Building the Kantorovich potential of three dipoles on 13 sites of a triangular lattice

A finite lattice model has three dipoles, at most one per site. Along two unit vectors at 60°, the sites are A (1,0), B (3,0), C (4,0), D (0,1), E (1,1), F (2,1), G (3,1), H (4,1), J (5,1), K (0,2), L (1,2), M (2,2), P (2,3):

   A   B C
  D E F G H J
   K L M
        P

The dipolar pair energy 216/r³ is rounded to w = 216, 42, 27, 12, 8, 5, 5, 3, 2, 2 at squared distances r² = 1, 3, 4, 7, 9, 12, 13, 16, 21, 25. The mean occupations are ρ = A 0.2, B 0.2, C 0.2, D 0.6, E 0.2, F 0.2, G 0.2, H 0.2, J 0.2, K 0.2, L 0.2, M 0.2, P 0.2. A plan is a mixture of configurations (lists of occupied sites) with these means, and V is the least mean repulsion of any plan. No quantum state with these occupations has less.

The pair energies are
   B   C   D   E   F   G   H   J   K   L   M   P
A 27   8 216 216  42  12   5   2  42  27  12   5
B    216  12  42 216 216  42  12  12  27  42  12
C          5  12  42 216 216  42   5  12  27  12
D            216  27   8   3   2 216  42  12   5
E                216  27   8   3 216 216  42  12
F                    216  27   8  42 216 216  27
G                        216  27  12  42 216  42
H                            216   5  12  42  27
J                                  2   5  12  12
K                                    216  27  12
L                                        216  42
M                                            216

Given any potential u on the sites, call a configuration's repulsion minus its sum of u its net energy. If c is the lowest of the 286 net energies, averaging gives V ≥ c + Σ u_i ρ_i. Start from the Fermi–Amaldi potential, 2/3 of Σ_{j≠i} w_ij ρ_j, rounded: u = A 139, B 120, C 110, D 102, E 221, F 180, G 169, H 110, J 46, K 165, L 154, M 147, P 58. The lowest is AGK, with c = 66 − 139 − 169 − 165 = −407, so V ≥ −407 + 385 = −22.

If every lowest configuration has at most k dipoles in a set S, but ρ(S) > k, raising u on S by δ gains δ(ρ(S) − k), until a fuller configuration ties. Each step scans many sets for an S with a large gain. It lists the configurations that are lowest, then one that ties with them soonest and its present net energy.
1. S = BDFJLP has ρ = 1.6 but gets none from AGK. AGL has 1 there, at 81 − 139 − 169 − 154 = −381, so δ = 26. Now u = (139, 146, 110, 128, 221, 206, 169, 110, 72, 165, 180, 147, 84), c = −407, V ≥ 19.6.
2. S = ABCDHJP has ρ = 1.8 but gets 1 from AGK, AGL, FHK. DFH has 2 there, at 57 − 128 − 206 − 110 = −387, so δ = 20. Now u = (159, 166, 130, 148, 221, 206, 169, 130, 92, 165, 180, 147, 104), c = −427, V ≥ 35.6.
3. S = DJKLMP has ρ = 1.6 but gets 1 from AGK, AGL, DFH, FHK. BDL has 2 there, at 81 − 166 − 148 − 180 = −413, so δ = 14. Now u = (159, 166, 130, 162, 221, 206, 169, 130, 106, 179, 194, 161, 118), c = −441, V ≥ 44.
4. S = ABCDGHJMP has ρ = 2.2 but gets at most 2 from AGK, AGL, BDL, DFH, FHK. BDM has 3 there, at 66 − 166 − 162 − 161 = −423, so δ = 18. Now u = (177, 184, 148, 180, 221, 206, 187, 148, 124, 179, 194, 179, 136), c = −477, V ≥ 47.6.
5. S = CDEK has ρ = 1.2 but gets at most 1 from AGK, AGL, BDL, BDM, DFH. CEP has 2 there, at 36 − 148 − 221 − 136 = −469, so δ = 8. Now u = (177, 184, 156, 188, 229, 206, 187, 148, 124, 187, 194, 179, 136), c = −485, V ≥ 49.2.
6. S = HJKLMP has ρ = 1.2 but gets 1 from AGK, BDL, BDM, CEP, DFH. AHL has 2 there, at 44 − 177 − 148 − 194 = −475, so δ = 10. Now u = (177, 184, 156, 188, 229, 206, 187, 158, 134, 197, 204, 189, 146), c = −495, V ≥ 51.2.
7. S = ACDJ has ρ = 1.2 but gets 1 from AGK, AHL, BDL, BDM, CEP, DFH, EJM. DFJ has 2 there, at 37 − 188 − 206 − 134 = −491, so δ = 4. Now u = (181, 184, 160, 192, 229, 206, 187, 158, 138, 197, 204, 189, 146), c = −499, V ≥ 52.
8. S = CDGHJKLMP has ρ = 2.2 but gets 2 from AGK, AHL, BDL, BDM, CEP, DFH, DFJ, EJM. CDL has 3 there, at 59 − 160 − 192 − 204 = −497, so δ = 2. Now u = (181, 184, 162, 194, 229, 206, 189, 160, 140, 199, 206, 191, 148), c = −503, V ≥ 52.4.

The lowest configurations can now be mixed into ρ, and such a plan attains the bound:
probability | configuration | repulsion | sum of u
0.2 | AGK | 12 + 42 + 12 = 66 | 569
0.2 | BDM | 12 + 42 + 12 = 66 | 569
0.2 | CEP | 12 + 12 + 12 = 36 | 539
0.2 | DFJ | 27 + 2 + 8 = 37 | 540
0.2 | DHL | 3 + 42 + 12 = 57 | 560
Hence V = 0.2·66 + 0.2·66 + 0.2·36 + 0.2·37 + 0.2·57 = 52.4, which is 236.4 below the mean field, Σ_{i<j} w_ij ρ_i ρ_j = 288.8. Relative to that 236.4, the gap was 31% initially, 7.1% after step 2, 2.0% after step 4, 0.51% after step 6 and 0.17% after step 7.